Replacing the long-range repulsion in a C₁₂H₁₂ hydrocarbon with one hexagon by a short-range lower bound

The molecule is C₁₂H₁₂, with the SMILES C=CC=C1C=CC=CC1=CC=C. Its 12 carbons, numbered in that order, have one π orbital each, and the 12 bonds are 1–2–…–12 and 4–9. The Hamiltonian is H = −t Σ hᵢⱼ + U Σ nᵢ↑nᵢ↓ + Σ Vᵢⱼ(nᵢ − 1)(nⱼ − 1), where hᵢⱼ = Σσ (c†ᵢσ cⱼσ + h.c.) hops along a bond. Here t = 2.4 eV and U = 11.26 eV. The geometry is idealized as flat, with bonds of 1.4 Å, regular rings, radial bonds from the rings and 120° angles in the chains; 1–2–3–4, 2–3–4–9, 4–9–10–11 and 9–10–11–12 are trans. The last sum has each pair of atoms once. At r Å apart, Vᵢⱼ is Ohno's form U/√(1 + (Ur/14.4)²) rounded to 0.01 eV, which at the shortest distances gives 7.59 eV at 1.40 Å, 5.25 eV at 2.425 Å and 4.68 eV at 2.80 Å.

E₀ is the lowest energy of this finite Pariser–Parr–Pople model with 12 π electrons. How much of the repulsion can a short-range model keep, while staying below it as an operator?

Bounds are rounded outwards (lower ones down, upper ones up), and the uniform repulsion W is rounded down. Errors come from the printed numbers.

Up to one-body terms the repulsion is ½Σᵢⱼ Vᵢⱼnᵢnⱼ, with Vᵢᵢ = U. Its rows for inequivalent atoms are:
atom 1: 11.26, 7.59, 5.25, 3.67, 3.28, 2.51, 2.20, 2.31, 2.87, 2.77, 2.20, 2.02
atom 2: 7.59, 11.26, 7.59, 5.25, 4.68, 3.28, 2.77, 2.87, 3.67, 3.28, 2.51, 2.20
atom 3: 5.25, 7.59, 11.26, 7.59, 5.25, 3.67, 3.28, 3.67, 5.25, 4.68, 3.28, 2.77
atom 4: 3.67, 5.25, 7.59, 11.26, 7.59, 5.25, 4.68, 5.25, 7.59, 5.25, 3.67, 2.87
atom 5: 3.28, 4.68, 5.25, 7.59, 11.26, 7.59, 5.25, 4.68, 5.25, 3.67, 2.87, 2.31
atom 6: 2.51, 3.28, 3.67, 5.25, 7.59, 11.26, 7.59, 5.25, 4.68, 3.28, 2.77, 2.20

Put xᵢ = nᵢ − 1, so that Σxᵢ = 0; all eigenvalues below are on such neutral vectors. If V − W is positive semidefinite on them, dropping ½x·(V − W)x can only lower the energy. This is Onsager's argument, and it leaves the repulsion W and a one-body potential. The simpler model's ground state, tried in the full H, also gives an upper bound. A uniform on-site W can be as large as V's least eigenvalue, 1.654 eV, whose charge pattern is (0.03, −0.13, 0.26, −0.51, 0.32, −0.25, 0.25, −0.32, 0.51, −0.26, 0.13, −0.03). With W = 1.65 eV, the dropped term's mean in H's numerical ground state is spread over V's eigenvectors as follows.

eigenvalue v | ⟨x²⟩ along it | ½(v − 1.65)⟨x²⟩
1.654 | 0.7753 | 0.002
2.390 | 0.5951 | 0.220
2.452 | 0.6378 | 0.256
2.936 | 0.5439 | 0.350
3.330 | 0.5392 | 0.453
4.427 | 0.4131 | 0.574
5.227 | 0.3107 | 0.556
8.170 | 0.1887 | 0.615
9.894 | 0.1959 | 0.807
16.364 | 0.0722 | 0.531
18.050 | 0.0566 | 0.464

A small semidefinite program then chooses, for each of three ranges, a W that is positive semidefinite on neutral vectors and makes that mean nearly least, and V − W ⪰ 0 is checked exactly after rounding. The table has one entry of each symmetry class where some W isn't 0.

atom or pair | V | W on-site | W up to one bond | W up to two bonds
1 | 11.26 | 5.51 | 6.45 | 8.36
2 | 11.26 | 0.38 | 4.62 | 6.37
3 | 11.26 | 2.93 | 3.94 | 5.18
4 | 11.26 | 0.73 | 3.65 | 4.70
5 | 11.26 | 2.29 | 4.86 | 5.15
6 | 11.26 | 1.82 | 5.38 | 6.81
1–2 | 7.59 | 0 | 2.26 | 4.04
2–3 | 7.59 | 0 | 1.04 | 2.50
3–4 | 7.59 | 0 | 1.12 | 1.81
4–5 | 7.59 | 0 | 1.40 | 1.44
4–9 | 7.59 | 0 | 1.30 | 1.81
5–6 | 7.59 | 0 | 2.12 | 2.66
6–7 | 7.59 | 0 | 2.09 | 3.26
1–3 | 5.25 | 0 | 0 | 1.45
2–4 | 5.25 | 0 | 0 | 0.24
3–5 | 5.25 | 0 | 0 | 0.19
3–9 | 5.25 | 0 | 0 | 0.49
4–6 | 5.25 | 0 | 0 | 0.27
4–8 | 5.25 | 0 | 0 | 0.11
5–7 | 5.25 | 0 | 0 | 0.70

Each interacting model's energy is certified by Barta's inequality in Lieb's cone of spin-reflection-positive states, in about 3.8 s. The best determinant found, which breaks spin symmetry with |n↑ − n↓| up to 0.55, gives −24.204 eV, which is 1.586 eV above the last row's upper bound. Errors are measured from that bound, as shares of this correlation energy.

W | largest eigenvalue of V − W | dropped term's mean in H's state | Σ⟨nᵢ↑nᵢ↓⟩ in the simpler model | E₀ ≥ | E₀ ≤ | lower bound's error
none (Hartree) | 18.05 | 8.398 | 3.00 | −36.277 | −23.160 | 661%
uniform on-site | 16.40 | 4.828 | 2.66 | −31.606 | −24.400 | 367%
on-site | 15.77 | 3.860 | 2.48 | −30.349 | −24.849 | 287%
up to one bond | 10.65 | 1.659 | 2.35 | −27.621 | −25.578 | 115%
up to two bonds | 6.79 | 0.910 | 2.25 | −26.761 | −25.722 | 61%
all of V | 0.00 | 0.000 | 2.16 | −25.791 | −25.790 | –

Cutting V off in the fluctuations x, while keeping the one-body potential, isn't safe. Taking U alone or U and the bonds' Vᵢⱼ as W leaves least eigenvalues of −9.61 and −11.03 eV in V − W, and gives energies of about −14.761 and −35.262 eV, the first of which is above E₀.